The lowest π level of LiH³⁺ at R = 3.1, by local energies

In atomic units and in the 3D continuum, one electron has h = −∇²/2 − 3/r₁ − 1/r₂, with the two centres fixed 3.1 apart. Bound its lowest energy E with angular momentum 1 about the axis.

Final and intermediate bounds are rounded outwards (lower ones down, upper ones up), with their coefficients and those of P rounded in the safe direction. Gaps come from the printed bounds.

1. The united atom. Giving the centres 3/4 and 1/4 of the kinetic energy makes h an average of two atoms of charge 4, whose lowest level here has n = 2: E ≥ −4²/8 = −2.

2. Separation. Put ξ = (r₁ + r₂)/3.1, η = (r₂ − r₁)/3.1, x = (1 − η)/2 and ψ = ρe^(iφ)·(ξ + c)^σ·e^(βη − pξ)P(x), with σ = 12.4/(2p) − 2. Then hψ/ψ + 2p²/3.1² = (GP/P − f)/(2r₁r₂), where y = 1/(ξ + c),
f = σ[2pc + σ + 3 − 2(p(c² − 1) + c(σ + 1))y + (σ − 1)(c² − 1)y²] and GP = x(1 − x)(4(p² − β²)P + 4βP′ − P″) + (1 − 2x)((4β − 6.2)P − 2P′).
By Barta's inequality, P > 0 and GP ≥ P·max f prove that h, at angular momentum 1, is at least −2p²/R², with R the distance between the centres. P comes from the power series, and a polynomial is nonnegative on [0, 1] if its coefficients' running sums are. Here ρ and φ are cylindrical coordinates.
At p = 2.73, σ = 12.4/5.46 − 2 ≈ 0.27106, and c = 0.8 gives f ≤ 2.071 − 0.018y + 0.072y² ≤ 2.084 for 0 < y ≤ 1/1.8.
With β = 1.6, P = 1 − 0.95x + 1.84x² has GP − 2.084P = 0.016 + 0.0414x + 6.78082x² + 30.316764x³ − 36.011744x⁴, with running sums 0.016, 0.0574, 6.83822, 37.154984, 1.14324.
So E ≥ −2·2.73²/3.1² ≥ −1.55108.
At p = 2.639, σ = 12.4/5.278 − 2 ≈ 0.34937, and c = 0.789 gives f ≤ 2.6252 − 0.0478y + 0.0859y² ≤ 2.6254 for 0 < y ≤ 1/1.789.
With β = 1.8, P = 1 − 0.813x + 0.852x² − 0.011x³ + 0.521x⁴ has GP − 2.6254P = 0.0006 + 0.0011342x + 0.006783308x² − 0.00654274x³ + 16.149210508x⁴ − 8.121444912x⁵ − 7.761484964x⁶, with running sums 0.0006, 0.0017342, 0.008517508, 0.001974768, 16.151185276, 8.029740364, 0.2682554.
So E ≥ −2·2.639²/3.1² ≥ −1.44940.
At p = 2.626, σ = 12.4/5.252 − 2 ≈ 0.36101, and c = 0.786 gives f ≤ 2.7036 − 0.0477y + 0.0882y² ≤ 2.7046 for 0 < y ≤ 1/1.786.
With β = 1.8, P = 1 − 0.853x + 0.754x² − 0.179x³ + 0.218x⁴ + 0.086x⁵ + 0.13x⁶ has GP − 2.7046P = 0.0014 − 0.0000722x + 0.010578688x² − 0.008905672x³ + 0.011467968x⁴ + 0.020535488x⁵ + 7.216099472x⁶ − 5.232565824x⁷ − 1.90105552x⁸, with running sums 0.0014, 0.0013278, 0.011906488, 0.003000816, 0.014468784, 0.035004272, 7.251103744, 2.01853792, 0.1174824.
So E ≥ −2·2.626²/3.1² ≥ −1.43515.

3. A trial state. Take ρe^(iφ)·e^(−2.5ξ)Y with Y = 1 + 1.8η + 2η² + 2η³ + η⁴. The volume element is (ξ² − η²)dξ dη. So for charges Z₁ and Z₂ and a decay rate w in ξ, ⟨h⟩ = 2⟨w²(ξ² − 1) + (1 − η²)Y′²/Y² − R(Z₁ + Z₂)ξ − R(Z₁ − Z₂)η⟩/(R²⟨ξ² − η²⟩), with separate averages over ξ and η. The prefactor is harmonic, so it only changes the weights. The weight (ξ² − 1)e^(−5ξ) on ξ > 1 gives ⟨ξ⟩ = 43/30 and ⟨ξ²⟩ = 161/75. Also
Y² = 1 + 3.6η + 7.24η² + 11.2η³ + 13.2η⁴ + 11.6η⁵ + 8η⁶ + 4η⁷ + η⁸ and (1 − η²)Y′² = 3.24 + 14.4η + 34.36η² + 48η³ + 30.4η⁴ − 14.4η⁵ − 52η⁶ − 48η⁷ − 16η⁸.
The weight (1 − η²)Y² has mean about 2.660456 on |η| < 1, and gives ⟨η⟩ ≈ 0.5897718, ⟨η²⟩ ≈ 0.4291360 and ⟨(1 − η²)Y′²/Y²⟩ ≈ 2.444863. So
⟨h⟩ ≈ 2(2.5²·1.146667 + 2.444863 − 12.4·1.433333 − 6.2·0.5897718)/(3.1²(2.146667 − 0.4291360)), and ⟨h⟩ ≤ −1.43205.

Result: −1.43515 ≤ E ≤ −1.43205. Relative to the trial state's total binding, 1.43205, the gaps are 39.7% (united atom), 8.3% (P of degree 2), 1.2% (P of degree 4) and 0.22% (P of degree 6). Numerical separation gives −1.43254 (uncertified), 0.00261 above the lower bound and 0.00049 below the upper. At p = 2.626, the best functions of ξ and η would have max f ≈ 2.70048 and min GP/P ≈ 2.72216 (uncertified), where the proof has 2.7046 for both.
With the centres' own energy 3/3.1, the total lies between −0.46741 and −0.46430, at least 0.65759 above the separated limit −9/8.

Second case. One electron has h = −∇²/2 − 3/r₁ − 1/r₂, with the two centres fixed 4.7 apart.

1. The united atom. As in the last case.

2. Separation. Put ξ = (r₁ + r₂)/4.7, η = (r₂ − r₁)/4.7, x = (1 − η)/2 and ψ = ρe^(iφ)·(ξ + c)^σ·e^(βη − pξ)P(x), with σ = 18.8/(2p) − 2. Then hψ/ψ + 2p²/4.7² = (GP/P − f)/(2r₁r₂), where y = 1/(ξ + c),
f = σ[2pc + σ + 3 − 2(p(c² − 1) + c(σ + 1))y + (σ − 1)(c² − 1)y²] and GP = x(1 − x)(4(p² − β²)P + 4βP′ − P″) + (1 − 2x)((4β − 9.4)P − 2P′).
At p = 4.1, σ = 18.8/8.2 − 2 ≈ 0.29268, and c = 0.9 gives f ≤ 3.13 − 0.22y + 0.04y² ≤ 3.13 for 0 < y ≤ 1/1.9.
With β = 2.7, P = 1 − 0.9x + 3.9x² + 4.7x³ has GP − 3.13P = 0.07 + 0.117x − 0.019x² + 316.373x³ − 134.976x⁴ − 178.976x⁵, with running sums 0.07, 0.187, 0.168, 316.541, 181.565, 2.589.
So E ≥ −2·4.1²/4.7² = −3362/2209 ≥ −1.52196.
At p = 3.91, σ = 18.8/7.82 − 2 ≈ 0.40409, and c = 0.84 gives f ≤ 4.030 − 0.022y + 0.071y² ≤ 4.040 for 0 < y ≤ 1/1.84.
With β = 2.9, P = 1 − 0.92x + 1.74x² + 1.37x³ + 4.75x⁴ has GP − 4.040P = 0.0132x + 0.022592x² − 0.025816x³ + 280.776412x⁴ − 148.308088x⁵ − 130.6839x⁶, with running sums 0, 0.0132, 0.035792, 0.009976, 280.786388, 132.4783, 1.7944.
So E ≥ −2·3.91²/4.7² ≥ −1.38417.
At p = 3.853, σ = 18.8/7.706 − 2 ≈ 0.43966, and c = 0.836 gives f ≤ 4.3447 − 0.0381y + 0.0742y² ≤ 4.3460 for 0 < y ≤ 1/1.836.
With β = 3, P = 1 − 0.88x + 0.94x² + 0.12x³ + 1.07x⁴ + 1.84x⁵ has GP − 4.3460P = 0.014 − 0.001084x + 0.05578032x² − 0.02148648x³ + 0.13418248x⁴ + 146.0766742x⁵ − 101.96352428x⁶ − 43.02368224x⁷, with running sums 0.014, 0.012916, 0.06869632, 0.04720984, 0.18139232, 146.25806652, 44.29454224, 1.27086.
So E ≥ −2·3.853²/4.7² ≥ −1.34411.
At p = 3.841, σ = 18.8/7.682 − 2 ≈ 0.44728, and c = 0.835 gives f ≤ 4.4110 − 0.0407y + 0.0749y² ≤ 4.4111 for 0 < y ≤ 1/1.835.
With β = 3, P = 1 − 0.906x + 0.826x² − 0.141x³ + 0.419x⁴ + 0.488x⁵ + 0.917x⁶ has GP − 4.4111P = 0.0009 + 0.0019806x + 0.000217056x² + 0.000895868x³ + 0.000658192x⁴ − 0.00126736x⁵ + 83.651526856x⁶ − 60.919769804x⁷ − 21.103034708x⁸, with running sums 0.0009, 0.0028806, 0.003097656, 0.003993524, 0.004651716, 0.003384356, 83.654911212, 22.735141408, 1.6321067.
So E ≥ −2·3.841²/4.7² ≥ −1.33575.

3. A trial state. Take ρe^(iφ)·e^(−3.6ξ)Y with Y = 1 + 2.4η + 4η² + 9η³ + 7η⁴. The weight (ξ² − 1)e^(−7.2ξ) on ξ > 1 gives ⟨ξ⟩ = 637/492 and ⟨ξ²⟩ = 7613/4428. Also
Y² = 1 + 4.8η + 13.76η² + 37.2η³ + 73.2η⁴ + 105.6η⁵ + 137η⁶ + 126η⁷ + 49η⁸ and (1 − η²)Y′² = 5.76 + 38.4η + 187.84η² + 528η³ + 983.4η⁴ + 945.6η⁵ − 393η⁶ − 1512η⁷ − 784η⁸.
The weight (1 − η²)Y² has mean about 12.023296 on |η| < 1, and gives ⟨η⟩ ≈ 0.7205636, ⟨η²⟩ ≈ 0.5569538 and ⟨(1 − η²)Y′²/Y²⟩ ≈ 4.721255. So
⟨h⟩ ≈ 2(3.6²·0.719286 + 4.721255 − 18.8·1.294715 − 9.4·0.7205636)/(4.7²(1.719286 − 0.5569538)), and ⟨h⟩ ≤ −1.32970.

Result: −1.33575 ≤ E ≤ −1.3297. Relative to the trial state's total binding, 1.3297, the gaps are 50.4% (united atom), 14.5% (P of degree 3), 4.1% (P of degree 4), 1.1% (P of degree 5) and 0.45% (P of degree 6). Numerical separation gives −1.33308 (uncertified). At p = 3.841, the best functions of ξ and η would have max f ≈ 4.40861 and min GP/P ≈ 4.44217 (uncertified), where the proof has 4.4111 for both.
With the centres' own energy 3/4.7, the total lies between −0.69746 and −0.69140, at least 0.42754 above the separated limit −9/8.